Frustrating spins 1 on a polyhedron of 6 triangles and 2 quadrilaterals

All 7 sites have spin s = 1. H = Σ J Sᵢ·Sⱼ over 13 bonds:
J = 1 on 1–6, 1–7, 2–3, 2–6, 3–4, 4–6, 5–6, 5–7
J = x on 1–2, 3–6, 3–7, 4–5, 6–7
As x rises from 0, bound the first point x* at which the ground state's total spin changes.

Bounds are rounded outwards (lower ones down, upper ones up), and the intercepts and slopes of the states' lines are rounded up. Percentages come from the printed bounds.

Write H = A + xB. For x ≤ 0, Lieb–Mattis applies to the sublattices {1,2,4,5} and {3,6,7}, of spins 4×1 = 4 and 3×1 = 3, so S = 1. Let E be the lowest energy with S = 1, and F that of the other 7 sectors. Certified diagonalization (<0.1 s) gives, at x = 0:
S | multiplets | energy ≥ | slope ⟨B⟩ ≤
0 | 36 | −9.385 | 1.325
1 | 91 | −10.690 | 4.043
2 | 105 | −9.324 | 4.297
3 | 84 | −7.419 | 4.084
4 | 49 | −4.859 | 4.111
The 3 sectors left out have energy ≥ −1.740.

Split B into solvable pieces, with S(…) summing spins:
  0.5 S(3,6,7)² ≥ 0
  S₁·S₂ ≥ −1×(1 + 1) = −2; likewise S₄·S₅
Subtract the squares' s(s+1) terms, 1.5×2 = 3. So B ≥ −2×2 − 3 = −7. By Weyl, F ≥ −9.385 − 7x while E's state at x = 0 gives E ≤ −10.689 + 4.043x, so x* ≥ 1.304/11.043 ≥ 0.118.

E and F are concave, so they lie above their chords and below their states' lines ⟨A⟩ + x⟨B⟩. The spin holds while one of E's lines is under F's chords, and has changed once one of F's lines is under E's chords. A coarse scan first finds the spin changed at x = 1, so start there.
x = 1: E ≥ −10.403 with line −6.945 − 3.457x, and F ≥ −10.927 (S = 0) with line −6.711 − 4.214x.
  −10.689 + 4.043x minus F's chord is −1.304 at 0 and 4.281 at 1, so x* ≥ 1×1.304/5.585 ≥ 0.23.
  −6.711 − 4.214x minus E's chord is 3.979 at 0 and −0.522 at 1, so x* ≤ 1×3.979/4.501 ≤ 0.89.
x = 0.5: E ≥ −9.388 with line −9.48 + 0.186x, and F ≥ −9.382 (S = 0) with line −8.562 − 1.637x.
  [0, 0.5] is safe: at worst, at 0.5, −9.387 < −9.382.
  −9.48 + 0.186x minus F's chord is −0.005 at 0.5 and 1.633 at 1, so x* ≥ 0.5 + 0.5×0.005/1.638 ≥ 0.50.
  −6.711 − 4.214x minus E's chord is 0.57 at 0.5 and −0.522 at 1, so x* ≤ 0.5 + 0.5×0.57/1.092 ≤ 0.77.
x = 0.6: E ≥ −9.429 with line −8.85 − 0.963x, and F ≥ −9.58 (S = 0) with line −8.191 − 2.312x.
  −9.48 + 0.186x minus F's chord is −0.005 at 0.5 and 0.2116 at 0.6, so x* ≥ 0.5 + 0.1×0.005/0.2166 ≥ 0.5023.
  −8.562 − 1.637x minus E's chord is 0.0075 at 0.5 and −0.1152 at 0.6, so x* ≤ 0.5 + 0.1×0.0075/0.1227 ≤ 0.5062.
x = 0.505: E ≥ −9.3868 with line −9.4494 + 0.1241x, and F ≥ −9.3896 (S = 0) with line −8.5448 − 1.6726x.
  −9.4494 + 0.1241x minus F's chord is −0.00535 at 0.5 and 0.0028705 at 0.505, so x* ≥ 0.5 + 0.005×0.00535/0.0082205 ≥ 0.5032.
  −8.5448 − 1.6726x minus E's chord is 0.0069 at 0.5 and −0.002663 at 0.505, so x* ≤ 0.5 + 0.005×0.0069/0.009563 ≤ 0.5037.

So 0.5032 ≤ x* ≤ 0.5037. The width is 0.099% of the lower end, and Weyl's bound reached 23% of that end. To first order in x, S = 0 would cross at (−9.385 + 10.69)/(4.043 − 1.325) ≈ 0.480. Classical spins start to cant near 0.232. Further diagonalization finds a ground state with S = 0 at x = 0.505, 1, 1.5, 2, 3, 5 and 10.